Bounds on the magnetization curve of the spin-1 Heisenberg antiferromagnet on the stacked triangular lattice, J = (1, 2/3)

Spins 1 sit on the infinite stacked triangular lattice (identical layers directly above each other). Its 3D cell has one site (A), and A(1,0,0) is A shifted by (1,0,0) cells. Each cell's four bonds form two symmetry classes:
class 1, J₁ = 1: A–A(1,0,0), A–A(0,1,0), A–A(1,−1,0) (in a layer, making sheets)
class 2, J₂ = 2/3: A–A(0,0,1) (between layers, making chains)
H = Σ J Sᵢ·Sⱼ − h Σ Sᶻᵢ counts each bond once, with ħ = 1. Bound the ground-state energy per site e at every h ≥ 0, and the field h* at which all spins become polarized.

Decimal bounds and ranges are rounded outwards (lower ends down, upper ends up). Gaps and the trial energy's size come from the rounded bounds.

Let c₁, c₂ be the mean of ⟨S·S⟩ over each class, and m that of ⟨Sᶻ⟩. Then e = 3c₁ + (2/3)c₂ − hm. A piece with total spin T has Tᶻ ≤ T, so any rising line under its levels, plotted against T, is an operator inequality in Tᶻ. Averaged over the piece's symmetry copies, it holds for these means in any state. S₁, S₂, … are a piece's spins as listed, and a sum of spins shares its letter with its quantum number.

The bond A–A(1,0,0) has levels −2, −1, 1 at T = 0, 1, 2, so c₁ ≥ max[−2, 2m − 2, 4m − 3].
The bond A–A(0,0,1) likewise gives c₂ ≥ max[−2, 2m − 2, 4m − 3].
(a) On the triangle {A, A(1,0,0), A(0,1,0)}, T = S₁+S₂+S₃ gives S₁·S₂ + S₁·S₃ + S₂·S₃ = (1/2)T(T+1) − 3. Its lowest level for each T is −3, −2, 0, 3 at T = 0, 1, 2, 3, and Tᶻ averages to 3m. So
  3c₁ ≥ max[−3, 3m − 3, 6m − 4, 9m − 6].
(b) On the 5-site piece {A, A(0,0,1), A(1,0,0), A(0,1,0), A(1,−1,0)}, K = S₄+S₅, L = S₃+K, M = S₂+L and T = S₁+M give 2S₁·M + S₃·K = T(T+1) − M(M+1) + (1/2)L(L+1) − (1/2)K(K+1) − 3. Its lowest level for each T is −7, −9, −9, −8, 0, 10 at T = 0, 1, 2, 3, 4, 5, and Tᶻ averages to 5m. So
  8c₁ + 2c₂ ≥ max[−9, 5m − 11, 40m − 32, 50m − 40].

Minimizing e under these, with c₁ ≤ 1, c₂ ≤ 1 and |m| ≤ 1, gives a broken line:
h | optimal c₁, c₂ | optimal m | e ≥
0 to 1/3 | −1, −1/2 | 0 | −10/3
1/3 to 13/3 | −3/4, −3/2 | 1/4 | −13/4 − (1/4)h
13/3 to 22/3 | −2/3, −4/3 | 1/3 | −26/9 − (1/3)h
22/3 to 26/3 | −1/3, −1 | 1/2 | −5/3 − (1/2)h
26/3 to 35/3 | 0, −1/3 | 2/3 | −2/9 − (2/3)h
above 35/3 | 1, 1 | 1 | 11/3 − h
As e is concave in h, and its slope is at least −1, only the corners need proof, each by a positive combination of the inequalities. For example:
  h = 0: e = (1/3)c₁ + (2/3)(4c₁ + c₂) ≥ −1/3 − 3 = −10/3
  h = 22/3: e = (2/3)(c₂ − 2m) + 3(c₁ − 2m) ≥ −4/3 − 4 = −16/3
  h = 35/3: e = (2/3)(c₂ − 4m) + 3(c₁ − 3m) ≥ −2 − 6 = −8

Trial states give upper bounds. In the cone state the spins have an azimuth advancing by 120°, 240° and 180° per cell along the axes, and one polar angle θ. So e ≤ −(13/6) sin²θ + (11/3) cos²θ − h cos θ, which is least at cos θ = (3/35)h, up to 1.
State 1 has all spins up: c₁ = 1, c₂ = 1 and m = 1, so e ≤ 11/3 − h.

The pieces are added one at a time below. Gaps are relative to 2.166, the size of the trial energy at h = 0. The last column is what the inequalities allow once e is at most the trial energy, before that is rounded.
h | e ≥ from bonds | with (a) | with (b) | e ≤ | gap | m over its saturated value
0 | −7.334 | −4.334 | −3.334 | −2.166 (cone) | 54% | ≤ 0.44
2 | −7.334 | −4.334 | −3.750 | −2.338 (cone) | 65% | ≤ 0.55
4 | −7.334 | −4.334 | −4.250 | −2.852 (cone) | 65% | ≤ 0.68
6 | −7.334 | −4.889 | −4.889 | −3.709 (cone) | 54% | 0.06 to 0.76
8 | −7.667 | −5.667 | −5.667 | −4.909 (cone) | 35% | 0.20 to 0.85
10 | −8.667 | −6.889 | −6.889 | −6.452 (cone) | 20% | 0.41 to 0.93

Above h = 35/3 the lower bound equals the polarized state's energy, so h* ≤ 35/3 < 11.667. The cone is lower than that state up to h = 35/3. So h* = 35/3 exactly.